The fourth gap of the optical superlattice −5 cos 2x + 6 cos 6x

An atom on the infinite line has H = −d²/dx² + V with V = −5 cos 2x + 6 cos 6x, of period π, in recoil units. Bound the gap between bands 4 and 5.

Bounds are rounded outwards (lower ones down, upper ones up). Percentages, and bounds on the gap for this V, come from the printed numbers.

V is even, so by Floquet theory gap n lies between the levels aₙ and bₙ that grow out of cos nx and sin nx. Here they are a₄ and b₄, of period π. Subdividing the period proves V ≥ v = −8.67, against −11 from the amplitudes alone.

a₄ is the third level among 1, cos 2x, cos 4x, …, where
V × 1 = −5 cos 2x + 6 cos 6x
V cos 2x = −2.5 + 0.5 cos 4x + 3 cos 8x
V cos 4x = 0.5 cos 2x − 2.5 cos 6x + 3 cos 10x
V cos 6x = 3 − 2.5 cos 4x − 2.5 cos 8x + 3 cos 12x
Twice the mean of f(H − E)g, for f and g up to cos 6x, is the matrix

  [−2E, −5, 0, 6]
  [−5, 4 − E, 0.5, 0]
  [0, 0.5, 16 − E, −2.5]
  [6, 0, −2.5, 36 − E]

At E = 15.73 its pivots in Gaussian elimination (exact in sign) are −31.5, −10.9, 0.293 and −0.595. As three are negative, min–max gives a₄ < 15.73. On the omitted waves H − E ≥ q² + v − E, where q ≥ 8 is the wave number. So the Schur complement is at least the matrix minus Σ uuᵀ/(q² + v − E), with u each wave's column of couplings. For the lower bound take E = 15.6:

omitted | u | denominator
cos 8x | (0, 3, 0, −2.5) | 64 − 8.67 − 15.6 = 39.73
cos 10x | (0, 0, 3, 0) | 100 − 8.67 − 15.6 = 75.73
cos 12x | (0, 0, 0, 3) | 144 − 8.67 − 15.6 = 119.73

The entries that change are
(2, 2): −11.6 − 9/39.73 ≈ −11.82653
(2, 4): 0 + 7.5/39.73 ≈ 0.18877
(3, 3): 0.4 − 9/75.73 ≈ 0.28116
(4, 4): 20.4 − 6.25/39.73 − 9/119.73 ≈ 20.16752

The pivots become −31.2, −11.0, 0.304 and 0.224. As only two are negative, a₄ ≥ 15.6.

b₄ is the second level among sin 2x, sin 4x, sin 6x, …, where
V sin 2x = −5.5 sin 4x + 3 sin 8x
V sin 4x = −5.5 sin 2x − 2.5 sin 6x + 3 sin 10x
V sin 6x = −2.5 sin 4x − 2.5 sin 8x + 3 sin 12x
V sin 8x = 3 sin 2x − 2.5 sin 6x − 2.5 sin 10x + 3 sin 14x
Up to sin 8x the matrix is

  [4 − E, −5.5, 0, 3]
  [−5.5, 16 − E, −2.5, 0]
  [0, −2.5, 36 − E, −2.5]
  [3, 0, −2.5, 64 − E]

At E = 17.8 its pivots are −13.8, 0.392, 2.26 and −2.21. As two are negative, b₄ < 17.8. For the lower bound take E = 17.69:

omitted | u | denominator
sin 10x | (0, 3, 0, −2.5) | 100 − 8.67 − 17.69 = 73.64
sin 12x | (0, 0, 3, 0) | 144 − 8.67 − 17.69 = 117.64
sin 14x | (0, 0, 0, 3) | 196 − 8.67 − 17.69 = 169.64

The entries that change are
(2, 2): −1.69 − 9/73.64 ≈ −1.812216
(2, 4): 0 + 7.5/73.64 ≈ 0.101847
(3, 3): 18.31 − 9/117.64 ≈ 18.233495
(4, 4): 46.31 − 6.25/73.64 − 9/169.64 ≈ 46.172074

The pivots become −13.7, 0.397, 2.51 and 8.22. As only one is negative, b₄ ≥ 17.69.

So 1.96 ≤ b₄ − a₄ ≤ 2.2. With other numbers of waves in each sector:

waves | a₄ | b₄ | uncertainty/gap | time
3 | [15.41, 16.03] | [17.68, 17.85] | 38% | 2 ms
4 | [15.60, 15.73] | [17.698, 17.799] | 11% | 3 ms
5 | [15.60, 15.73] | [17.7079, 17.7100] | 6.3% | 2 ms
6 | [15.6151, 15.6169] | [17.708042, 17.708140] | 0.091% | 2 ms
7 | [15.615275, 15.615326] | [17.708046, 17.708089] | 0.0045% | 2 ms
8 | [15.615275, 15.615325] | [17.70804791, 17.70804844] | 0.0024% | 3 ms
9 | [15.61527732, 15.61527776] | [17.70804792, 17.70804794] | 2.2×10⁻⁵% | 2 ms

The gap therefore lies in [2.09277016, 2.09277062].

Perturbatively, a₄ − b₄ is about twice the amplitude for scattering from wave number −4 to 4. Keeping only forward steps:
−4 → −2 → 0 → 2 → 4: (−2.5)×(−2.5)×(−2.5)×(−2.5)/(12×16×12) ≈ 0.0170
−4 → −2 → 4: (−2.5)×3/12 ≈ −0.625
−4 → 2 → 4: 3×(−2.5)/12 ≈ −0.625
Twice their sum is about −2.47, which is 1.18 times the true value.

Changing one amplitude:

amplitude of cos 6x | a₄ − b₄
−6 | [2.16, 2.17]
0 | [0.0324, 0.0325]
3 | [−1.11, −1.10]
6 | [−2.10, −2.09]
12 | [−3.35, −3.34]
18 | [−3.89, −3.88]

The change of sign proves that gap 4 closes for some amplitude between 0 and 3.